3-state Potts model on the breathing square lattice, with J₁, J₂, J₃ and J₄

The infinite breathing square lattice has sites (0,0), (3,0), (0,3), (3,3), repeated with periods (7,0) and (0,7), with metric R² = x² + y². Each site has one of 3 colours s, and H = Σ J δ(sᵢ, sⱼ), counting each pair once, with couplings labelled by symmetry class.

class | R² | example | pairs per site
1 | 9 | (0,0) to (3,0) | 1
2 | 16 | (−4,0) to (0,0) | 1
3 | 18 | (0,0) to (3,3) | 1/2
4 | 25 | (−4,0) to (0,3) | 1

Bound the ground-state energy per site, E₀, for (J₁, J₂, J₃, J₄) = (12, −10, 9, −7), (20, −16, 17, −20) and (5, 1, 5, 2).

With spatial averages P = ⟨δ(sᵢ, sⱼ)⟩, the energy per site is E = J₁P₁ + J₂P₂ + (1/2)J₃P₃ + J₄P₄. An inequality that holds in every state of a small cluster can be averaged over all the cluster's symmetry images. That makes it a linear constraint on these moments in any configuration, periodic or not. Below, a, b, c, … are the values on a cluster's sites, in order, and brackets give the classes of their pairs. Each step adds a constraint that the last optimum violates, and minimizes E again. The steps were picked from a wider search, with the final certificate known.

For (12, −10, 9, −7), E = 12P₁ − 10P₂ + (9/2)P₃ − 7P₄. Term by term, E ≥ −17 at the moments (P₁, P₂, P₃, P₄) = (0, 1, 0, 1).
On the right triangle a (−4,0), b (0,0), c (0,3) [bc in class 1; ab in 2; ac in 4], weights −1, 1, 1 give ⟨Σ N²⟩ = 3 + 2P₁ − 2P₂ − 2P₄ ≥ 1, or L₁ = 1 + P₁ − P₂ − P₄ ≥ 0. Here N is the total weight of the sites of one colour, and 3 integers with a given sum have the least Σ N² when as equal as possible. It was −1 at the last optimum; now linear programming gives E ≥ −10 at (0, 1, 0, 0).
On the square a (0,0), b (3,0), c (0,3), d (3,3) [ab, ac, bd, cd in 1; ad, bc in 3], unit weights give ⟨Σ N²⟩ = 4 + 8P₁ + 4P₃ ≥ 4+1+1, or L₂ = −1 + 4P₁ + 2P₃ ≥ 0. It was −1; now E ≥ −35/4 at (1/4, 1, 0, 1/4).
The certificate is E + 35/4 = 7L₁ + (5/4)L₂ + 3(1 − P₂) + 2P₃, in which no term is negative. From above, a search of periodic cells suggests colour 1 at (−4,−4), (0,−4), (−4,0), (0,0); colour 2 at (3,−4), (7,−4), (3,0), (7,0); otherwise colour 3, with periods (14,0), (0,14) (16-site cell). Per cell 4 of 16, 16 of 16, 0 of 8 and 4 of 16 pairs are alike, which matches the optimum, so E₀ = −35/4.
Relative to the ordering energy (a uniformly random configuration’s energy minus this one’s), −1/6 + 35/4 = 103/12, the gap went 96%, 15%, 0, and dropping one constraint reopens it to 70% (L₁) or 15% (L₂). For general couplings the multipliers are −J₄ on L₁, (J₁ + J₄)/4 on L₂, J₄ − J₂ on (1 − P₂) and (J₃ − J₁ − J₄)/2 on P₃. Varying J₃ alone, the proof holds for J₃ ≥ 5. Below 5 the structure is beaten by colour 1 where x − y ≡ 0, 4, 17 mod 21; colour 2 for 10, 14, 18; otherwise colour 3 (12-site cell), with moments (0, 1, 1/2, 0).

For (20, −16, 17, −20), E = 20P₁ − 16P₂ + (17/2)P₃ − 20P₄. With L₁ and L₂, E ≥ −19 at (1/4, 1/4, 0, 1).
The certificate is E + 19 = 16L₁ + L₂ + (13/2)P₃ + 4(1 − P₄). Take colour 1 where 3x + y ≡ 0, 5 mod 14; colour 2 for 9, 10; otherwise colour 3 (8-site cell). Per cell 2 of 8, 2 of 8, 0 of 4 and 8 of 8 pairs are alike, which matches the optimum, so E₀ = −19.
Relative to the ordering energy, −5/2 + 19 = 33/2, dropping one constraint reopens the gap to 77% (L₁) or 6.1% (L₂). As P₁ = 1/4 + (1/4)L₂ − (1/2)P₃, any configuration within ε of E₀ has 1/4 − (1/13)ε ≤ P₁ ≤ 1/4 + (1/4)ε.

For (5, 1, 5, 2), E = 5P₁ + P₂ + (5/2)P₃ + 2P₄. With L₁ and L₂, E ≥ 5/4 at (0, 0, 1/2, 0).
On the rectangle a (−4,0), b (0,0), c (−4,3), d (0,3) [ac, bd in 1; ab, cd in 2; ad, bc in 4], unit weights give ⟨Σ N²⟩ = 4 + 4P₁ + 4P₂ + 4P₄ ≥ 4+1+1, or L₃ = −1 + 2P₁ + 2P₂ + 2P₄ ≥ 0. It was −1; now E ≥ 3/2 at (1/4, 1/4, 0, 0).
The certificate is E − 3/2 = L₂ + (1/2)L₃ + (1/2)P₃ + P₄. Take colour 1 where 2x + y ≡ 6 mod 7; colour 2 for 0; otherwise colour 3 (4-site cell). Per cell 1 of 4, 1 of 4, 0 of 2 and 0 of 4 pairs are alike, which matches the optimum, so E₀ = 3/2.
Relative to the ordering energy, 7/2 − 3/2 = 2, the gap went 13%, 0, and dropping one constraint reopens it to 50% (L₂) or 13% (L₃). In this structure (0,3) and its periodic copies can each change at no cost, and no two share a term, so the residual entropy is at least (1/4) ln 2 per site.

The searches whose results were kept took 0.2 s.